A particle in a decomino

· A · ·
B C D E
F G H ·
· I J ·

A to J are unit squares. Bound the lowest eigenvalue λ of the continuum −∇² in the lettered region, with ψ = 0 on its walls. How is the kinetic energy shared between the directions?

Bounds, including the ranges in percent, are rounded outwards (lower ones down, upper ones up). Gaps and those ranges come from the printed bounds.

Enlarging the region lowers λ, so the enclosing 4×4 box gives λ ≥ π²(1/16 + 1/16) ≥ 1.233. Rounding it into a disc of the same area 10 also lowers it (Faber–Krahn), so λ ≥ 2.4048²π/10 ≥ 1.816. Along a wall-to-wall chord of length ℓ, the kinetic energy is at least π²/ℓ² per unit probability. Summed over the axis-parallel chords through a point, 1/ℓ² is 1/16 + 1/16 = 1/8 in C; 1/16 + 1/9 = 25/144 in D and G; 1/9 + 1/9 = 2/9 in H; 1/16 + 1/4 = 5/16 in B and I; 1/9 + 1/4 = 13/36 in F and J; 1/16 + 1 = 17/16 in A and E. So λ ≥ π²/8 ≥ 1.233.

The inscribed 3×2 rectangle BCDFGH gives λ ≤ 13π²/36 ≤ 3.565. A better trial state mixes the normalized ground states of four rectangles, each extended by zero: u₁ on BCDFGH (3×2, level 3.565), u₂ on CDGHIJ (2×3, level 3.565), u₃ on ACGI (1×4, level 10.49) and u₄ on BCDE (4×1, level 10.49). Where they overlap, (∫uᵢuⱼ, ∫∇uᵢ·∇uⱼ) is (0.656, 1.44) for u₁u₂; (0.607, 1.05) for u₁u₃; (0.534, 1.65) for u₁u₄ and u₂u₃; (0.303, 0.521) for u₂u₄; (0.335, 0.415) for u₃u₄. These are rounded to the safe side, and ψ = 10u₁ + 9u₂ + u₃ + u₄ has ∫ψ² ≥ 339.636 and ∫|∇ψ|² ≤ 1019.353, so λ ≤ 3.002.

Hersch's method gives each shared edge its own number p, and adds p∫ψ² over that edge to the energy on one side and −p∫ψ² on the other, which changes nothing in total. Each square then separates into intervals with these Robin coefficients at their ends (∞ at walls), and λ is at least the lowest square's level. The table gives each interval's two coefficients and its ground state, with rounded constants and coordinates measured within the square, and adds up the exact levels, each rounded down.

square | x ends: ground state | y ends: ground state | level ≥
A | (∞, ∞): sin(πx) | (−2.7, ∞): sinh(2.67(1−y)) | 9.869 − 7.153 = 2.716
B | (∞, −0.9): sin(0.542x) | (−0.2, ∞): sin(1.43(1−y)) | 0.294 + 2.050 = 2.344
C | (0.9, 0.6): cos(1.15x − 0.67) | (−0.2, 2.7): sin(1.02(1−y) + 0.36) | 1.315 + 1.033 = 2.348
D | (−0.6, 2.7): sin(0.529(1−x) + 0.19) | (−0.1, ∞): sin(1.50(1−y)) | 0.280 + 2.263 = 2.543
E | (−2.7, ∞): sinh(2.67(1−x)) | (∞, ∞): sin(πy) | −7.153 + 9.869 = 2.716
F | (∞, −1.1): sinh(0.553x) | (∞, 0.2): sin(1.69y) | −0.307 + 2.851 = 2.544
G | (1.1, 0.4): cos(1.12x − 0.78) | (1.2, 0.2): cos(1.04y − 0.85) | 1.253 + 1.090 = 2.343
H | (−0.4, ∞): sin(1.26(1−x)) | (0.8, 0.1): cos(0.863y − 0.75) | 1.598 + 0.744 = 2.342
I | (∞, 0.3): sin(1.74x) | (∞, −1.2): sinh(0.790y) | 3.032 − 0.625 = 2.407
J | (−0.3, ∞): sin(1.35(1−x)) | (∞, −0.8): sin(0.759y) | 1.829 + 0.576 = 2.405

Hence λ ≥ 2.342, set by H. Subdividing tightens this. Each row below uses the optimal p on its grid for the lower bound, and Rayleigh–Ritz with piecewise biquadratic functions for the upper one. Graded parts grow as 1:3:5:… from both ends.

parts per side | numbers p | functions | lower | upper | gap/upper | time
1 | 12 | 25 | 2.386 | 2.592 | 7.9% | 30 ms
2 equal | 64 | 129 | 2.444 | 2.566 | 4.8% | 30 ms
4 equal | 288 | 577 | 2.495 | 2.555 | 2.3% | 60 ms
8 equal | 1216 | 2433 | 2.523 | 2.551 | 1.1% | 0.2 s
8 graded | 1216 | 2433 | 2.535 | 2.548 | 0.51% | 0.1 s
16 graded | 4992 | 9985 | 2.5438 | 2.5476 | 0.15% | 0.8 s

The certificate's 2.342 closes 72% of the gap between Faber–Krahn's 1.816 and the upper bound 2.5476.

Let T be the ground state's kinetic energy along the x axis. Multiplying that term by t is the same as dividing lengths along the axis by √t, and the new level is at most 2.5476 + (t − 1)T.

t | lower | upper | hence
0.25 | 1.3957 | 1.3994 | T ≤ 1.54
0.64 | 2.0402 | 2.0455 | T ≤ 1.41
0.81 | 2.2837 | 2.2895 | T ≤ 1.39
1.21 | 2.8128 | 2.8196 | T ≥ 1.26
1.44 | 3.0978 | 3.1052 | T ≥ 1.25
4 | 5.834 | 5.847 | T ≥ 1.09

With 2.5438 ≤ λ ≤ 2.5476, T is 49% to 55% of λ along x (the best trial state has 52.0%).